5-state Potts model on the maple-leaf lattice, with J₁, J₁′, J₁″ and J₂

The infinite maple-leaf lattice consists of the integer points (x, y) with x + 3y not divisible by 7, with metric R² = x² + xy + y². Each site has one of 5 colours s, and H = Σ J δ(sᵢ, sⱼ), counting each pair once, with couplings labelled by symmetry class.

class | R² | example | pairs per site
1 | 1 | (1,0) to (2,0) | 1
1′ | 1 | (1,0) to (0,1) | 1
1″ | 1 | (0,1) to (1,1) | 1/2
2 | 3 | (−1,0) to (0,1) | 1

Bound the ground-state energy per site, E₀, for (J₁, J₁′, J₁″, J₂) = (−5, −5, 4, 3) and (−5, 1, −3, 2).

With spatial averages P = ⟨δ(sᵢ, sⱼ)⟩, the energy per site is E = J₁P₁ + J₁′P₁′ + (1/2)J₁″P₁″ + J₂P₂. An inequality that holds in every state of a small cluster can be averaged over all the cluster's symmetry images. That makes it a linear constraint on these moments in any configuration, periodic or not. Below, a, b, c, … are the values on a cluster's sites, in order, and brackets give the classes of their pairs. Each step adds a constraint that the last optimum violates, and minimizes E again. The steps were picked from a wider search, with the final certificate known.

For (−5, −5, 4, 3), E = −5P₁ − 5P₁′ + 2P₁″ + 3P₂. Term by term, E ≥ −10 at the moments (P₁, P₁′, P₁″, P₂) = (1, 1, 0, 0).
On the triangle a (1,0), b (−1,1), c (0,1) [ac, bc in class 1′; ab in 2], weights 1, 1, −1 give ⟨Σ N²⟩ = 3 − 4P₁′ + 2P₂ ≥ 1, or L₁ = 1 − 2P₁′ + P₂ ≥ 0. Here N is the total weight of the sites of one colour, and 5 integers with a given sum have the least Σ N² when as equal as possible. It was −1 at the last optimum; now linear programming gives E ≥ −15/2 at (1, 1/2, 0, 0).
On the equilateral triangle a (1,0), b (0,1), c (1,1) [ac in 1; ab in 1′; bc in 1″], weights −1, 1, 1 give ⟨Σ N²⟩ = 3 − 2P₁ − 2P₁′ + 2P₁″ ≥ 1, or L₂ = 1 − P₁ − P₁′ + P₁″ ≥ 0. It was −1/2; now E ≥ −13/2 at (1, 1/2, 1/2, 0).
On (1,0), (2,0), (0,1) [ab in 1; ac in 1′; bc in a further class 2′, with R² = 3], weights −1, 1, 1 give ⟨Σ N²⟩ = 3 − 2P₁ − 2P₁′ + 2P₂′ ≥ 1, or 1 − P₁ − P₁′ + P₂′ ≥ 0. On (0,1), (2,1), (0,2) [ac in 1; bc in 2; ab in a further class 3′, with R² = 4], weights −1, 1, 1 give ⟨Σ N²⟩ = 3 − 2P₁ + 2P₂ − 2P₃′ ≥ 1, or 1 − P₁ + P₂ − P₃′ ≥ 0. On a (2,−1), b (1,0), c (0,1), d (2,1) [bc in 1′; ab in 1″; bd in 2′; ac, ad, cd in 3′], weights 1, −1, 1, 1 give ⟨Σ N²⟩ = 4 − 2P₁′ − 2P₁″ − 2P₂′ + 6P₃′ ≥ 1+1, or 1 − P₁′ − P₁″ − P₂′ + 3P₃′ ≥ 0. Adding these three with weights 1, 3 and 1 cancels P₂′ and P₃′ and leaves L₃ = 5 − 4P₁ − 2P₁′ − P₁″ + 3P₂ ≥ 0. It was −1/2; now E ≥ −31/5 at (9/10, 1/2, 2/5, 0).
The certificate is E + 31/5 = (3/5)L₁ + (13/5)L₂ + (3/5)L₃ + (3/5)P₂, in which no term is negative. From above, a search of periodic cells suggests colour 1 where 2x − y ≡ 1, 2, 3, 4, 5, 6 mod 14; otherwise colour 2 (12-site cell). Per cell 12 of 12, 8 of 12, 4 of 6 and 4 of 12 pairs are alike, and the moments are (1, 2/3, 2/3, 1/3), so −31/5 ≤ E₀ ≤ −6. The gap, (3/5)·(1/3) = 1/5, comes from P₂ = 1/3. The search did not close it.
Relative to the ordering energy (a uniformly random configuration’s energy minus this one’s), −1 + 6 = 5, the gap went 80%, 30%, 10%, 4.0%, and dropping one constraint widens it to 16% (L₁), 30% (L₂) or 10% (L₃). The simpler choice of colour 1 everywhere has moments (1, 1, 1, 1), so the certificate's nonzero terms are L₃ = 1 and P₂ = 1, and it lies (3/5)·1 + (3/5)·1 = 6/5 above the lower bound.

For (−5, 1, −3, 2), E = −5P₁ + P₁′ − (3/2)P₁″ + 2P₂. With L₁ to L₃, E ≥ −13/2 at (1, 0, 1, 0).
On the sites of L₂, weights 1, 1, −1 give ⟨Σ N²⟩ = 3 − 2P₁ + 2P₁′ − 2P₁″ ≥ 1, or L₄ = 1 − P₁ + P₁′ − P₁″ ≥ 0. It was −1; now E ≥ −31/6 at (1, 1/3, 1/3, 0).
The certificate is E + 31/6 = (1/6)L₃ + (4/3)L₄ + 3(1 − P₁) + (3/2)P₂. Take colour 1 where x − 4y ≡ 1, 2, 5, 6, 10, 18 mod 21; colour 2 for 4, 8, 9, 12, 13, 17; otherwise colour 3 (18-site cell). Per cell 18 of 18, 6 of 18, 3 of 9 and 0 of 18 pairs are alike, which matches the optimum, so E₀ = −31/6.
Relative to the ordering energy, −7/10 + 31/6 = 67/15, the gap went 30%, 0, and dropping one constraint reopens it to 1.9% (L₃) or 30% (L₄). For general couplings the multipliers are (−2J₁′ − J₁″)/6 on L₃, (J₁′ − J₁″)/3 on L₄, J₁′ + J₁″ − J₁ on (1 − P₁) and (2J₁′ + J₁″ + 2J₂)/2 on P₂. Varying J₂ alone, the proof holds for J₂ ≥ 1/2. Below 1/2 the structure is beaten by colour 1 where 2x − y ≡ 1, 2, 3, 4, 5, 6 mod 14; otherwise colour 2 (12-site cell), with moments (1, 2/3, 2/3, 1/3).

The searches whose results were kept took 0.06 s.